Spectral gap of a quantum graph with seven vertices and 14 wires

The wires are AD, EG, FG of length 1; AC, CD, CF, DE, EF of length 2; AB, AG, BD, BE, BF, DF of length 4. The Hamiltonian is −d²/dx², with ψ continuous and outgoing slopes that add up to zero at each vertex, so λ₁ = 0. Bound the gap λ₂. Does an extra wire raise it or lower it?

Bounds are rounded outwards (lower ones down, upper ones up). Percentages and ratios come from the printed bounds.

No single cut disconnects the graph, so rearrangement compares it with a ring of the same length 37: λ₂ ≥ 4π²/1369 ≥ 0.0288.

From above, take ψ linear on each wire, with A = −3, B = 12, C = −6, D = −3, E = −2, F = −4, G = −4.

wire | ℓ | ∫ψ′² | ∫ψ | ∫ψ²
AB | 4 | 225/4 | 18 | 156
AC | 2 | 9/2 | −9 | 42
AD | 1 | 0 | −3 | 9
AG | 4 | 1/4 | −14 | 148/3
BD | 4 | 225/4 | 18 | 156
BE | 4 | 49 | 20 | 496/3
BF | 4 | 64 | 16 | 448/3
CD | 2 | 9/2 | −9 | 42
CF | 2 | 2 | −10 | 152/3
DE | 2 | 1/2 | −5 | 38/3
DF | 4 | 1/4 | −14 | 148/3
EF | 2 | 2 | −6 | 56/3
EG | 1 | 4 | −3 | 28/3
FG | 1 | 0 | −4 | 16
all | 37 | 487/2 | −5 | 2777/3

With its mean removed, λ₂ ≤ (487/2)/(2777/3 − (−5)²/37) = 54057/205348 ≤ 0.2633.

On all such functions, ∫ψ′² − 0.24∫ψ² has the diagonal (1.12, −0.28, 1.02, 1.46, 1.53, 1.46, 1.77) and the off-diagonals −1.04 for ℓ = 1, −0.58 for ℓ = 2 and −0.41 for ℓ = 4. Of its pivots 1.12, −0.430, 0.824, 1.30, 1.78, 1.67, 0.646, one is negative, so these functions' gap exceeds 0.24. The rest of a general ψ vanishes at the vertices, adds its energy without a cross term, and costs at least π²/16. By Cauchy–Schwarz, 1/λ₂ ≤ 1/0.24 + 16/π², so λ₂ ≥ 0.1727. Dividing the wires into equal elements, the same two arguments give:

length | nodes | lower | upper | width/upper | time
1 | 30 | 0.2124 | 0.2171 | 2.2% | 2 ms
1/2 | 67 | 0.2130 | 0.2143 | 0.61% | 4 ms
1/4 | 141 | 0.21320 | 0.21350 | 0.14% | 10 ms
1/8 | 289 | 0.213243 | 0.213316 | 0.034% | 60 ms

On a wire of length ℓ, a solution of energy k² is fixed by its end values, which allows an exact count. The number of levels below k² is Σ⌊kℓ/π⌋ plus the number of negative Gaussian pivots of the vertex matrix with diagonal Σ cot kℓ and off-diagonals −1/sin kℓ.

Here every kℓ is below π, so only the pivots count.

k | pivots, A to G | count
0.46179 | 2.20, −1.63, 1.77, 1.61, 3.68, 2.97, 0.00087 | 1
0.4618 | 2.20, −1.63, 1.77, 1.61, 3.68, 2.97, −0.00042 | 2

The count alone gives 0.2132500 ≤ λ₂ ≤ 0.2132593, and its lower bound is 7.4 times the first one.

An extra wire adds both a connection and some length. The same count is repeated for four of the 21 pairs of vertices, starting where the trial ψ differs most.

added | ℓ | trial ψ at its vertices | new λ₂ ≥ | new λ₂ ≤ | change of midpoint
BC | 1 | 12, −6 | 0.27797 | 0.27798 | +30%
BC | 3 | 12, −6 | 0.24218 | 0.24219 | +14%
BC | 8 | 12, −6 | 0.13598 | 0.13599 | −36%
CE | 1 | −6, −2 | 0.21309 | 0.21310 | −0.07%
CE | 3 | −6, −2 | 0.20546 | 0.20547 | −3.7%
CE | 8 | −6, −2 | 0.13228 | 0.13229 | −38%
EG | 1 | −2, −4 | 0.21336 | 0.21337 | +0.05%
EG | 3 | −2, −4 | 0.20427 | 0.20428 | −4.2%
EG | 8 | −2, −4 | 0.11889 | 0.11890 | −44%
DG | 1 | −3, −4 | 0.21144 | 0.21146 | −0.85%
DG | 3 | −3, −4 | 0.20547 | 0.20548 | −3.6%
DG | 8 | −3, −4 | 0.13933 | 0.13934 | −35%

Among these, the largest rise is 30%, for BC of length 1, and the largest fall is 44%, for EG of length 8.